The best order of 8 unequal inverse-square repellers in a linear harmonic trap

8 classical particles move on the x axis: 5 of kind A (charge q = 1, trap energy 0.5x²), 2 of kind B (charge q = 1, trap energy x²) and 1 of kind C (charge q = 3, trap energy 1.5x²). A pair at distance r adds qq′/r². Find the order in the ground state, and enclose its energy E₀.

Bounds, including the cost of other orders, are rounded outwards (lower ones down, upper ones up), and the closest rival's energy down and its slack up. Percentages come from the printed bounds.

Clusters first. Write each trap energy as kx²/2. The k total 12, so Lagrange's identity bounds the trap energy below by Σ_pairs kk′r²/24, and each pair can be minimized alone.
pair | number | energy | best r | minimum
AA | 10 | (1/24)r² + 1/r² | 2.213 | 0.4082
AB | 10 | (1/12)r² + 1/r² | 1.861 | 0.5774
AC | 5 | (1/8)r² + 3/r² | 2.213 | 1.2247
BB | 1 | (1/6)r² + 1/r² | 1.565 | 0.8165
BC | 2 | (1/4)r² + 3/r² | 1.861 | 1.7321
So E₀ ≥ 20.26. The sum of a triple's three such pair energies has the minimum (certified as below) AAA 1.500 (×10), ABA 1.732 (×20), ACA 3.227 (×10), ABB 2.284 (×5), ABC 3.941 (×10), BBC 5.055 (×1). Each pair lies in 6 triples, and dividing the total by 6 gives E₀ ≥ 22.96. The 70 clusters of 4, divided by 15, give 26.08. The 56 clusters of 5, divided by 20, give 28.83.

In a fixed order each pair energy is convex in x′ − x, so it lies above its tangent at trial positions, a constant force 2qq′/r³. The particles then decouple. With G the net force on one from the others, minimizing kx²/2 − Gx gives E ≥ E_trial − Σ (kx − G)²/(2k) for that whole order. Take AAABBCAA at −3.19, −2.26, −1.46, −0.71, 0.01, 1.01, 2.15, 3.11. For each later particle, a row gives the distance, the pair energy and the force on that particle.
A₁ | 0.93, 1.156, 2.486 | 1.73, 0.334, 0.386 | 2.48, 0.163, 0.131 | 3.2, 0.098, 0.061 | 4.2, 0.17, 0.081 | 5.34, 0.035, 0.013 | 6.3, 0.025, 0.008
A₂ | 0.8, 1.563, 3.906 | 1.55, 0.416, 0.537 | 2.27, 0.194, 0.171 | 3.27, 0.281, 0.172 | 4.41, 0.051, 0.023 | 5.37, 0.035, 0.013
A₃ | 0.75, 1.778, 4.741 | 1.47, 0.463, 0.63 | 2.47, 0.492, 0.398 | 3.61, 0.077, 0.043 | 4.57, 0.048, 0.021
B₄ | 0.72, 1.929, 5.358 | 1.72, 1.014, 1.179 | 2.86, 0.122, 0.085 | 3.82, 0.069, 0.036
B₅ | 1, 3, 6 | 2.14, 0.218, 0.204 | 3.1, 0.104, 0.067
C₆ | 1.14, 2.308, 4.05 | 2.1, 0.68, 0.648
A₇ | 0.96, 1.085, 2.261
particle | G | kx | slack
A₁ | −3.166 | −3.19 | 0.00029
A₂ | −2.336 | −2.26 | 0.0029
A₃ | −1.541 | −1.46 | 0.0033
B₄ | −1.249 | −1.42 | 0.0073
B₅ | −0.051 | 0.02 | 0.0013
C₆ | 3.132 | 3.03 | 0.0017
A₇ | 2.157 | 2.15 | 2.5×10⁻⁵
A₈ | 3.054 | 3.11 | 0.0016
The rows' pair energies sum to 1.981 + 2.54 + 2.858 + 3.134 + 3.322 + 2.988 + 1.085, and the trap adds 17.889. The minimum for AAABBCAA is therefore in [35.778, 35.797].

trial for AAABBCAA | lower | upper | gap/E₀
equal spacing 0.9 from −3.35, matched to the equilibrium | 16 | 38 | 61%
equilibrium rounded to 0.1 | 34.1 | 35.9 | 5.0%
equilibrium rounded to 0.01 | 35.778 | 35.797 | 0.053%
equilibrium rounded to 0.001 | 35.795640 | 35.795734 | 0.00026%
Measured from the final upper bound, the cluster bounds leave 43%, 36%, 27% and 19%.

The closest rival, AAACBBAA, taken at −3.26, −2.34, −1.53, −0.48, 0.5, 1.24, 2.07, 3.02, has the unbalanced forces −0.055, 0.045, 0.099, −0.221, 0.162, −0.058, 0.053, −0.025, so it can't go below its energy less its slack, 36.150 − 0.025 = 36.125. Certifying all 84 orders (up to reflection) at their equilibria, in interval arithmetic, took 0.2 s. The table has the lowest 14 and the highest two.
rank | order | spacings | E, at least
1 | AAABBCAA | 0.93, 0.80, 0.76, 0.72, 1.00, 1.14, 0.95 | 35.795726
2 | AAACBBAA | 0.93, 0.81, 1.04, 0.99, 0.74, 0.83, 0.95 | 36.149
3 | AAABCBAA | 0.93, 0.80, 0.76, 0.99, 1.01, 0.84, 0.95 | 36.190
4 | AABABCAA | 0.94, 0.82, 0.71, 0.71, 0.99, 1.13, 0.95 | 36.558
5 | AAAABBCA | 0.91, 0.79, 0.73, 0.71, 0.71, 1.04, 1.32 | 36.638
6 | AABBACAA | 0.94, 0.82, 0.72, 0.70, 0.98, 1.13, 0.95 | 36.738
7 | AAABBACA | 0.92, 0.80, 0.75, 0.70, 0.71, 1.01, 1.31 | 36.80
8 | AABACBAA | 0.93, 0.82, 0.72, 0.98, 1.00, 0.84, 0.94 | 36.98
9 | AAABABCA | 0.92, 0.79, 0.74, 0.69, 0.70, 1.03, 1.32 | 36.99
10 | AAACBABA | 0.92, 0.81, 1.04, 0.98, 0.73, 0.74, 0.97 | 37.40
11 | AAAABCBA | 0.91, 0.79, 0.73, 0.72, 0.98, 1.05, 1.00 | 37.42
12 | AAABCABA | 0.92, 0.80, 0.76, 0.98, 1.00, 0.75, 0.97 | 37.48
13 | AABABACA | 0.93, 0.81, 0.70, 0.70, 0.71, 1.01, 1.31 | 37.59
14 | AAAACBBA | 0.91, 0.79, 0.74, 0.99, 0.98, 0.77, 0.99 | 37.73
83 | BBAAAAAC | 0.79, 0.68, 0.66, 0.66, 0.67, 0.69, 1.02 | 44.52
84 | BAAAAACB | 0.75, 0.71, 0.68, 0.67, 0.67, 0.95, 1.08 | 44.98
The first equilibrium's energy is at most 35.795727. So 35.795726 ≤ E₀ ≤ 35.795727, and the ground state is AAABBCAA. Any inequivalent order costs at least 0.35 more, about 0.98% of E₀.